Bounds on the charge dispersion of a superconducting island with Josephson energy −15 cos φ + 3 cos 2φ − 2 cos 3φ + 1.6 cos 4φ

A superconducting island has H = 4(n − g)² + V in units of its charging energy e²/2C, with V = −15 cos φ + 3 cos 2φ − 2 cos 3φ + 1.6 cos 4φ. The phase φ has period 2π, and n = −i d/dφ counts Cooper pairs, with no cut-off. The offset charge is g. V has local minima of −12.5 at φ ≈ ±0.330; a local maximum of −12.4 at φ = 0; a local maximum of 21.6 at φ = π. Bound the charge dispersion, Δ, which is the ground energy at g = ½ minus that at g = 0.

Bounds, including derived ones, are rounded outwards (lower ones down, upper ones up). The relative width of Δ's interval comes from the printed numbers.

Gauging g away makes ψ periodic at g = 0 and antiperiodic at g = ½. Let E₀ be the lowest periodic level, and E₊ and E₋ the lowest even and odd antiperiodic ones, so that Δ = min(E₊, E₋) − E₀. In z = cos φ, V = 12.8z⁴ − 8z³ − 6.8z² − 9z − 1.4. Each of these states has the sign of a known function G, so μₜ = ∫zᵗ Gψ dφ are moments of a positive measure (Handy and Bessis). Write (H − E)Gh = GR, with primes for d/dz. Then ∫GRψ = 0 for h = zᵗ is their recursion, and their Hankel minors are nonnegative.
For E₀, with G = 1 and μ₀ = 1:
  R = (4z² − 4)h″ + 4zh′ + (12.8z⁴ − 8z³ − 6.8z² − 9z − 1.4 − E)h
  12.8μₜ₊₄ − 8μₜ₊₃ − 6.8μₜ₊₂ − 9μₜ₊₁ + [0.2(20t² − 7) − E]μₜ − 4t(t − 1)μₜ₋₂ = 0
  μ₄ = (7 + 5E + 45μ₁ + 34μ₂ + 40μ₃)/64
  μ₅ = (35 + 25E + 121μ₁ + 40Eμ₁ + 530μ₂ + 472μ₃)/512
  μ₆ = (2973 + 295E + 2135μ₁ + 200Eμ₁ − 866μ₂ + 320Eμ₂ + 6600μ₃)/4096
  μ₂μ₄ − μ₃² = (7μ₂ + 5Eμ₂ + 45μ₁μ₂ + 34μ₂² + 40μ₂μ₃ − 64μ₃²)/64 ≥ 0
For E₊, with G = cos(φ/2) and μ₀ = 1:
  R = (4z² − 4)h″ + (8z − 4)h′ + (12.8z⁴ − 8z³ − 6.8z² − 9z − 0.4 − E)h
  12.8μₜ₊₄ − 8μₜ₊₃ − 6.8μₜ₊₂ − 9μₜ₊₁ + [0.4(10t² + 10t − 1) − E]μₜ − 4tμₜ₋₁ − 4t(t − 1)μₜ₋₂ = 0
  μ₄ = (2 + 5E + 45μ₁ + 34μ₂ + 40μ₃)/64
  μ₅ = (170 + 25E − 79μ₁ + 40Eμ₁ + 530μ₂ + 472μ₃)/512
  μ₆ = (3478 + 295E + 3695μ₁ + 200Eμ₁ − 3746μ₂ + 320Eμ₂ + 6600μ₃)/4096
  μ₂μ₄ − μ₃² = (2μ₂ + 5Eμ₂ + 45μ₁μ₂ + 34μ₂² + 40μ₂μ₃ − 64μ₃²)/64 ≥ 0
For E₋, with G = sin(φ/2) and μ₀ = 1:
  R = (4z² − 4)h″ + (8z + 4)h′ + (12.8z⁴ − 8z³ − 6.8z² − 9z − 0.4 − E)h
  12.8μₜ₊₄ − 8μₜ₊₃ − 6.8μₜ₊₂ − 9μₜ₊₁ + [0.4(10t² + 10t − 1) − E]μₜ + 4tμₜ₋₁ − 4t(t − 1)μₜ₋₂ = 0
  μ₄ = (2 + 5E + 45μ₁ + 34μ₂ + 40μ₃)/64
  μ₅ = (−150 + 25E − 79μ₁ + 40Eμ₁ + 530μ₂ + 472μ₃)/512
  μ₆ = (1878 + 295E − 1425μ₁ + 200Eμ₁ − 3746μ₂ + 320Eμ₂ + 6600μ₃)/4096
  μ₂μ₄ − μ₃² = (2μ₂ + 5Eμ₂ + 45μ₁μ₂ + 34μ₂² + 40μ₂μ₃ − 64μ₃²)/64 ≥ 0

An h with R > 0 contradicts this, and so excludes E. For G = 1 and E = −7.7,
  h = −z² − 1.8z − 0.6
  h′ = −2z − 1.8
  h″ = −2
  R = −12.8z⁶ − 15.04z⁵ + 13.52z⁴ + 26.04z³ − 2.02z² − 13.14z + 4.22
R is positive for −1 < z < 1, with minimum 0.43 at z ≈ 0.427. Here h changes sign at z ≈ −0.442. Kept only where h < 0, so that hR < 0, the test function is a trial state of energy below E, so E₀ < −7.7.
For G = cos(φ/2) and E = −9.7,
  h = z² + 4z + 4.5
  h′ = 2z + 4
  h″ = 2
  R = 12.8z⁶ + 43.2z⁵ + 18.8z⁴ − 72.2z³ − 33.3z² + 20.7z + 17.85
R is positive for −1 < z < 1, with minimum 0.85 at z ≈ 0.849. As h > 0 too, the local energy E + R/h exceeds E, and E₊ > −9.7 (Barta).
The table has the best bounds found as more moments are used, each with an exactly checked h. Diagonalization guides the search for E.

moments up to | E₀ | E₊ | E₋ | Δ | seconds
z⁴ | [−12.6, 21.8] | [−11.6, 22.9] | [−11.6, 22.8] | ≤ 35.4 | 0.1
z⁶ | [−9.5, −8.0] | [−9.5, −8.1] | [−2.2, 1.6] | ≤ 1.4 | 0.09
z⁸ | [−9.15, −8.36] | [−9.00, −8.56] | [−0.93, 0.4] | ≤ 0.59 | 0.1
z¹⁰ | [−8.778, −8.761] | [−8.7698, −8.7636] | [−0.495, −0.437] | ≤ 0.0144 | 0.2
z¹² | [−8.7718, −8.7677] | [−8.7675, −8.7654] | [−0.4719, −0.4665] | [0.0002, 0.0064] | 0.2
z¹⁶ | [−8.7697502, −8.7697427] | [−8.7665485, −8.7665447] | [−0.4688619, −0.4688537] | [0.0031942, 0.0032055] | 0.3
z²⁰ | [−8.76974644, −8.76974642] | [−8.76654647, −8.76654645] | [−0.46885828, −0.46885826] | [0.00319995, 0.00319999] | 0.5

The last interval for Δ has a width of 1.3×10⁻⁵ times its midpoint. At g = ½ the ground state is even about φ = 0 in this gauge, and the first excitation energy lies in [8.29768817, 8.29768821].

The same method gives Δ as the capacitance is scaled, with V and the unit of energy kept.

factor | Δ
0.5 | [0.0692517, 0.0692557]
1 | [0.00319995, 0.00319999]
2 | [0.000044107, 0.000044148]
3 | [0.00000171620, 0.00000171659]